A one-dimensional cluster A₃B₂ with contact forces

The real line holds three bosons A of mass 5 and two bosons B of mass 4. H = Σpᵢ²/2mᵢ + Σgᵢⱼδ(xᵢ − xⱼ) over ten pairs (ħ = 1), where g(AA) = −1, g(AB) = −1 and g(BB) = −1. Is A₃B₂ stable, and where is the bottom E of its spectrum?

Decimal bounds, including those on the margin of stability, are rounded outwards (lower ones down, upper ones up). Percentages come from the printed bounds.

A pair of reduced mass μ has the cusp exp(−κ|x|), with κ = −μg: κ(AA) = 1 × 5/2 = 5/2, κ(AB) = 1 × 20/9 = 20/9 and κ(BB) = 1 × 2 = 2. So A₂ is bound at −½ × 5/2 × 1 = −5/4, AB is bound at −½ × 20/9 × 1 = −10/9 and B₂ is bound at −½ × 2 × 1 = −1.

Hall–Post: the internal kinetic energy is the sum of the pairs' relative ones with weights (mᵢ + mⱼ)/23, and each weight divides that pair's energy. That gives E ≥ −3 × (5/4)/(10/23) − 6 × (10/9)/(9/23) − 1/(8/23) = −1541/54 ≥ −28.5371.

Barta: E is at least the least Hψ/ψ of any positive ψ. The product ψ of the ten cusps cancels every δ, and decays in each gap at the rate a = Σκ of the pairs spanning it. With vᵢ = −∂ᵢ ln ψ/mᵢ, the six orderings up to reflection have
ordering | a | v | Hψ/ψ = −Σ½mv² | probability
AAABB | 85/9, 125/9, 40/3, 26/3 | −17/9, −8/9, 1/9, 7/6, 13/6 | −1445/162 − 160/81 − 5/162 − 49/18 − 169/18 = −622/27 | 0.2059
AABAB | 85/9, 125/9, 41/3, 26/3 | −17/9, −8/9, 1/18, 1, 13/6 | −1445/162 − 160/81 − 1/162 − 5/2 − 169/18 = −1846/81 | 0.2008
AABBA | 85/9, 125/9, 41/3, 85/9 | −17/9, −8/9, 1/18, 19/18, 17/9 | −1445/162 − 160/81 − 1/162 − 361/162 − 1445/162 = −1786/81 | 0.1843
ABAAB | 85/9, 41/3, 41/3, 26/3 | −17/9, −19/18, 0, 1, 13/6 | −1445/162 − 361/162 − 5/2 − 169/18 = −622/27 | 0.2041
ABABA | 85/9, 41/3, 41/3, 85/9 | −17/9, −19/18, 0, 19/18, 17/9 | −1445/162 − 361/162 − 361/162 − 1445/162 = −602/27 | 0.0937
BAAAB | 26/3, 41/3, 41/3, 26/3 | −13/6, −1, 0, 1, 13/6 | −169/18 − 5/2 − 5/2 − 169/18 = −214/9 | 0.1112
The least value, in BAAAB, proves E ≥ −214/9 ≥ −23.7778. The probabilities go as 1/Πa, halved for ABABA and BAAAB with no separate mirror image, and averaging with their unrounded values gives E ≤ −22.8184.

The v need not be a gradient. Squaring ∂ᵢ + mᵢvᵢ proves E ≥ −max Σ½mv² whenever the separation speeds of two neighbours, before and after their exchange, add up to at least −2g: 2 for AA, 2 for AB and 2 for BB. The optimum rounds to this, with v reversed and negated in mirror images.
ordering | v | Σ½mv²
AAABB | −1.88, −0.88, 0.12, 1.16, 2.16 | 22.8304
AABAB | −1.89, −0.89, 0.07, 1.03, 2.14 | 22.73175
AABBA | −1.91, −0.91, 0.05, 1.05, 1.94 | 22.8095
ABAAB | −1.91, −1.02, 0.02, 1.02, 2.13 | 22.87685
ABABA | −1.93, −1.04, 0, 1.04, 1.93 | 22.9509
BAAAB | −2.11, −1, 0, 1, 2.11 | 22.8084
In AAABB, for instance, AA has 2 × 1 = 2, AB has 1.04 + 0.96 = 2 with AABAB and BB has 2 × 1 = 2. Hence E ≥ −22.9509.

For an upper bound, let the rate in a gap depend freely on the two groups that it separates: a = 9.5 for A–A₂B₂, 8.6 for B–A₃B, 13.9 for A₂–AB₂, 13.7 for AB–A₂B and 13.3 for B₂–A₃.
ordering | probability, rounded to sum to 1 | v | Σ½mv² | contacts Σga
AAABB | 0.2073 | −1.9, −0.88, 0.12, 1.175, 2.15 | 23.00 | −9.5 − 13.9 − 13.3 − 8.6 = −45.3
AABAB | 0.2012 | −1.9, −0.88, 0.05, 1.02, 2.15 | 22.81 | −9.5 − 13.9 − 13.7 − 8.6 = −45.7
AABBA | 0.1821 | −1.9, −0.88, 0.05, 1.05, 1.9 | 22.20 | −9.5 − 13.9 − 13.7 − 9.5 = −46.6
ABAAB | 0.2042 | −1.9, −1.05, 0, 1.02, 2.15 | 23.08 | −9.5 − 13.7 − 13.7 − 8.6 = −45.5
ABABA | 0.0924 | −1.9, −1.05, 0, 1.05, 1.9 | 22.46 | −9.5 − 13.7 − 13.7 − 9.5 = −46.4
BAAAB | 0.1128 | −2.15, −1.02, 0, 1.02, 2.15 | 23.69 | −8.6 − 13.7 − 13.7 − 8.6 = −44.6
The unrounded entries give E ≤ −22.8208, and sums of 3, 8 and 24 such functions, with identical particles told apart and then symmetrized, give −22.8217, −22.8221 and −22.8224 (2.9 s).

Against E ≤ −22.8224, relative gaps are 25% for Hall–Post, 4.2% for Barta and 0.010% for the unrounded v, whose bound is −22.8247 (20 ms). Uncertified, the optimum's multipliers (and the trial state) give probability 0.208 (0.207) to AAABB, 0.206 (0.205) to ABAAB and 0.201 (0.201) to AABAB, the trial state's three likeliest orderings, while ⟨δ⟩ is 4.79 (4.80) for AA, 4.50 (4.50) for AB and 4.26 (4.25) for BB.

The same bound on the fragments gives thresholds of at least −11.8022 for B + A₃B, at least −11.1542 for A + A₂B₂, −6 for B₂ + A₃, at least −5.7398 for AB + A₂B and at least −5.5460 for A₂ + AB₂. So A₃B₂ is stable, by at least 11.0202, or about 48% of |E|.